The Neumann gap of an octomino

· · A ·
B C D E
F G · H

With ∂ψ/∂n = 0 on the boundary of these 8 unit squares, the continuum −∇² has λ₁ = 0. Bound λ₂. Where does the comparison with a graph lose?

Bounds are rounded outwards (lower ones down, upper ones up). Widths come from the printed bounds.

Let m be the mean of ψ on a square. Over adjacent pairs, Σ(m − m′)² ≤ ∫|∇ψ|², and the variance within the squares is at most ∫|∇ψ|²/π². Adding the variances between and within them gives 1/λ₂ ≤ 1/a + 1/π², where a is the gap of the squares' graph Laplacian.

Dropping FG leaves a tree. Join every pair of squares by its path. By Cauchy–Schwarz, 8/a is at most the largest total length of the paths through one link.

link | smaller side | sizes | each side's summed distances to it | total length
CD | BCFG | 4, 4 | 4, 4 | 4×4 + 4×4 + 4×4 = 48
BC | BF | 2, 6 | 1, 9 | 2×6 + 6×1 + 2×9 = 36
DE | EH | 2, 6 | 1, 9 | 2×6 + 6×1 + 2×9 = 36
BF | F | 1, 7 | 0, 15 | 7 + 15 = 22
EH | H | 1, 7 | 0, 15 | 7 + 15 = 22
AD | A | 1, 7 | 0, 11 | 7 + 11 = 18
CG | G | 1, 7 | 0, 11 | 7 + 11 = 18

So a ≥ 1/6 and λ₂ ≥ 0.163. The full Laplacian has the diagonal (1, 2, 3, 3, 2, 2, 2, 1). With 0.267 taken off it, the pivots are 0.733, 1.73, 2.16, 0.905, 0.628, 0.783, −2.85, 0.0030. Only G's is negative, so a > 0.267 and λ₂ ≥ 0.259. From above, try a bilinear ψ with these corner values:

  ·   ·   8   7   ·
−15 −12   2  10  17
−16 −13  −5  15  19
−16 −14 −13  21  20

Summed from A to H, ∫|∇ψ|² = (168 + 60 + 858 + 1326 + 264 + 40 + 292 + 112)/6 = 520, ∫ψ² = (1704 + 7086 + 2184 + 1716 + 8502 + 7852 + 4690 + 12706)/36 = 1290 and ∫ψ = −3/4. Without its mean, ψ gives λ₂ ≤ 0.404. On triangles of diameter h, Crouzeix–Raviart elements with Liu's correction, and conforming linear ones, give these lower and upper bounds:

h | edges | lower | upper | width/upper | time
1 | 56 | 0.296 | 0.418 | 29% | 8 ms
1/2 | 208 | 0.328 | 0.376 | 13% | 20 ms
1/4 | 800 | 0.341 | 0.361 | 5.5% | 30 ms
1/8 | 3136 | 0.3469 | 0.3543 | 2.1% | 0.1 s (also bounding λ₃ to λ₆)

Test each step on an accurate normalized trial state, of energy 0.3506 (uncertified). Its Σ(m − m′)² is 0.2646, which is 75% of that energy. Its means carry 97.5% of the norm, and their Rayleigh quotient on the graph is 0.271, against a ≈ 0.268. The largest jumps in m are 0.35 at CD, 0.26 at DE, 0.18 at BC and 0.13 at CG.